A sum of squares for a multi-spin Ising model in a transverse field on an infinite chain with bonds up to third neighbours

Each site has a spin ½ with Pauli matrices X, Y, Z, and a string is a product of these. H is the sum of h over all shifts of the site numbers. Enclose the ground-state energy per site, e₀, for
  (a) h = 3Z₁Z₂Z₃ + 2Z₁Z₂Z₄ + 3Z₁Z₃Z₄ − X₁
  (b) h = −3Z₁Z₂Z₃ + 2Z₁Z₂Z₄ − Z₁Z₃Z₄ − 5X₁
  (c) h = −3Z₁Z₂Z₃ − 2Z₁Z₂Z₄ − Z₁Z₃Z₄ − X₁

Bounds are rounded outwards (lower ones down, upper ones up). Unless stated otherwise, percentages come from the rounded numbers as printed.

(a) Giving each term its own lowest eigenvalue, e₀ ≥ −9. The aim is to write the energy as a constant plus squares A†A, whose means cannot be negative. H is unchanged by shifts. Average the ground state over them, and write ≃ between operators that then have equal means. In A†A, two strings with real coefficients leave a cross term only if they commute, and a relative factor i reverses that. Take
  A₁ = 8Z₄ − iY₄ + 2Z₁Z₂ + 3Z₁Z₃ + 3Z₂Z₃
    A₁†A₁ = 87 − 16X₄ + 32Z₁Z₂Z₄ + 48Z₁Z₃Z₄ + 48Z₂Z₃Z₄ + 12Z₂Z₃ + 12Z₁Z₃ + 18Z₁Z₂ ≃ 87 − 16X₁ + 32Z₁Z₂Z₄ + 48Z₁Z₃Z₄ + 48Z₁Z₂Z₃ + 30Z₁Z₂ + 12Z₁Z₃
Let W = A₁†A₁, and compare it with the energy term by term:
operator | coefficient in W | in 16h
Z₁Z₂Z₃ | 48 | 48
Z₁Z₂Z₄ | 32 | 32
Z₁Z₃Z₄ | 48 | 48
X₁ | −16 | −16
Z₁Z₂ | 30 | 0
Z₁Z₃ | 12 | 0
1 | 87 | 0
So 16h ≃ W − 87 − 30Z₁Z₂ − 12Z₁Z₃. As ⟨W⟩ ≥ 0 and no string's mean exceeds 1 in size, e₀ ≥ (−87 − 30 − 12)/16 = −129/16 = −8.0625.

For an upper bound, take the state (unnormalized, with Z = 1 on ↑), repeated every two sites:
  |↓↓⟩ on sites 2 and 3, with ⟨X₂⟩ = ⟨X₃⟩ = 0, ⟨Z₂⟩ = ⟨Z₃⟩ = −1, ⟨Z₂Z₃⟩ = 1
A term's mean is the product of its parts' means in the blocks. The terms of h and of its shift by 1 give e₀ ≤ [3·(−1) + 2·(−1)·(−1)·(−1) + 3·(−1)·(−1)·(−1) + 3·(−1) + 2·(−1) + 3·(−1)]/2 = −8.

Hence −8.0625 ≤ e₀ ≤ −8, a gap of 0.78% of the trial energy's depth below the spectrum's mean (at 0). A ring of 12 sites gives −8.021 (uncertified).

(b) Term by term, e₀ ≥ −11. Average as before. Take
  A₁ = 10 − 2Z₁Z₂Z₃ − 2Z₁Z₃Z₄ − Z₂Z₃Z₄ + 3Z₂Z₃Z₅ − 3Z₃Z₄Z₅ − 8X₃
    A₁² = 191 − 40Z₁Z₂Z₃ − 40Z₁Z₃Z₄ − 20Z₂Z₃Z₄ + 60Z₂Z₃Z₅ − 60Z₃Z₄Z₅ − 160X₃ − 10Z₂Z₄ + 4Z₁Z₄ + 4Z₁Z₂ − 6Z₄Z₅ + 6Z₂Z₅ ≃ 191 − 120Z₁Z₂Z₃ − 40Z₁Z₃Z₄ + 60Z₁Z₂Z₄ − 160X₁ − 10Z₁Z₃ + 10Z₁Z₄ − 2Z₁Z₂
  A₂ = 5 + 2Z₁Z₂Z₄ − 4X₁ + Z₁Z₃ − Z₁Z₄
    A₂² = 47 + 20Z₁Z₂Z₄ − 40X₁ + 10Z₁Z₃ − 10Z₁Z₄ + 4Z₂Z₃Z₄ − 4Z₂ − 2Z₃Z₄ ≃ 47 + 20Z₁Z₂Z₄ − 40X₁ + 10Z₁Z₃ − 10Z₁Z₄ + 4Z₁Z₂Z₃ − 4Z₁ − 2Z₁Z₂
Let W = A₁² + A₂²:
operator | in W | in 40h
Z₁Z₂Z₃ | −120 + 4 = −116 | −120
Z₁Z₂Z₄ | 60 + 20 = 80 | 80
Z₁Z₃Z₄ | −40 | −40
X₁ | −160 − 40 = −200 | −200
Z₁Z₃ | −10 + 10 = 0 | 0
Z₁Z₄ | 10 − 10 = 0 | 0
Z₁Z₂ | −2 − 2 = −4 | 0
Z₁ | −4 | 0
1 | 191 + 47 = 238 | 0
So 40h ≃ W − 238 − 4Z₁Z₂Z₃ + 4Z₁Z₂ + 4Z₁. Thus e₀ ≥ (−238 − 4 − 4 − 4)/40 = −25/4 = −6.25.

For an upper bound, start from the state with X₁ = X₂ = 1, repeated every two sites. With c = cos θ and s = sin θ, U = exp(iθG/2) has U†PU = cP + i·sPG if P anticommutes with G. Apply U, with all its repeats, in turn for
  G = Z₁Y₂Z₃, c₁ = 40/41, s₁ = 9/41
  G = Z₂Y₃Z₄, c₂ = 40/41, s₂ = 9/41
Only products of the fixed strings have nonzero means in the starting state, so ⟨Z₁Z₂Z₃⟩ = s₁c₂² = 14400/68921, ⟨Z₁Z₂Z₄⟩ = ⟨Z₁Z₃Z₄⟩ = ⟨Z₂Z₃Z₅⟩ = ⟨Z₂Z₄Z₅⟩ = 0, ⟨X₁⟩ = c₁²c₂ = 64000/68921, ⟨Z₂Z₃Z₄⟩ = c₁²s₂ = 14400/68921, ⟨X₂⟩ = c₁c₂² = 64000/68921. The terms of h and of its shift by 1 give e₀ ≤ [−3·(14400/68921) − 5·(64000/68921) − 3·(14400/68921) − 5·(64000/68921)]/2 ≤ −5.2698.

Hence −6.25 ≤ e₀ ≤ −5.2698, a gap of 19% of the trial energy's depth below the spectrum's mean (at 0). A ring of 12 sites gives −5.485. Of the unrounded lower bound's slack in that ring, in shares rounded to add up, the squares in turn hold 39%, 26%, and the leftover terms 35%.

(c) Term by term, e₀ ≥ −7. Average as before. Take
  A₁ = 6 − 3Z₁Z₂Z₃ − 2Z₁Z₂Z₄ − X₂ − Z₁Z₂
    A₁² = 51 − 36Z₁Z₂Z₃ − 24Z₁Z₂Z₄ − 12X₂ − 12Z₁Z₂ + 12Z₃Z₄ + 6Z₃ + 4Z₄ ≃ 51 − 36Z₁Z₂Z₃ − 24Z₁Z₂Z₄ − 12X₁ + 10Z₁
Let W = A₁²:
operator | in W | in 12h
Z₁Z₂Z₃ | −36 | −36
Z₁Z₂Z₄ | −24 | −24
Z₁Z₃Z₄ | 0 | −12
X₁ | −12 | −12
Z₁ | 10 | 0
1 | 51 | 0
So 12h ≃ W − 51 − 12Z₁Z₃Z₄ − 10Z₁. Thus e₀ ≥ (−51 − 12 − 10)/12 = −73/12 ≥ −6.0834.

For an upper bound, take the state, repeated every two sites:
  |↑↑⟩ on sites 2 and 3, with ⟨X₂⟩ = ⟨X₃⟩ = 0, ⟨Z₂⟩ = ⟨Z₃⟩ = ⟨Z₂Z₃⟩ = 1
The terms of h and of its shift by 1 give e₀ ≤ [−3 − 2 − 1 − 3 − 2 − 1]/2 = −6.

Hence −6.0834 ≤ e₀ ≤ −6, a gap of 1.4% of the trial energy's depth below the spectrum's mean (at 0). A ring of 12 sites gives −6.028.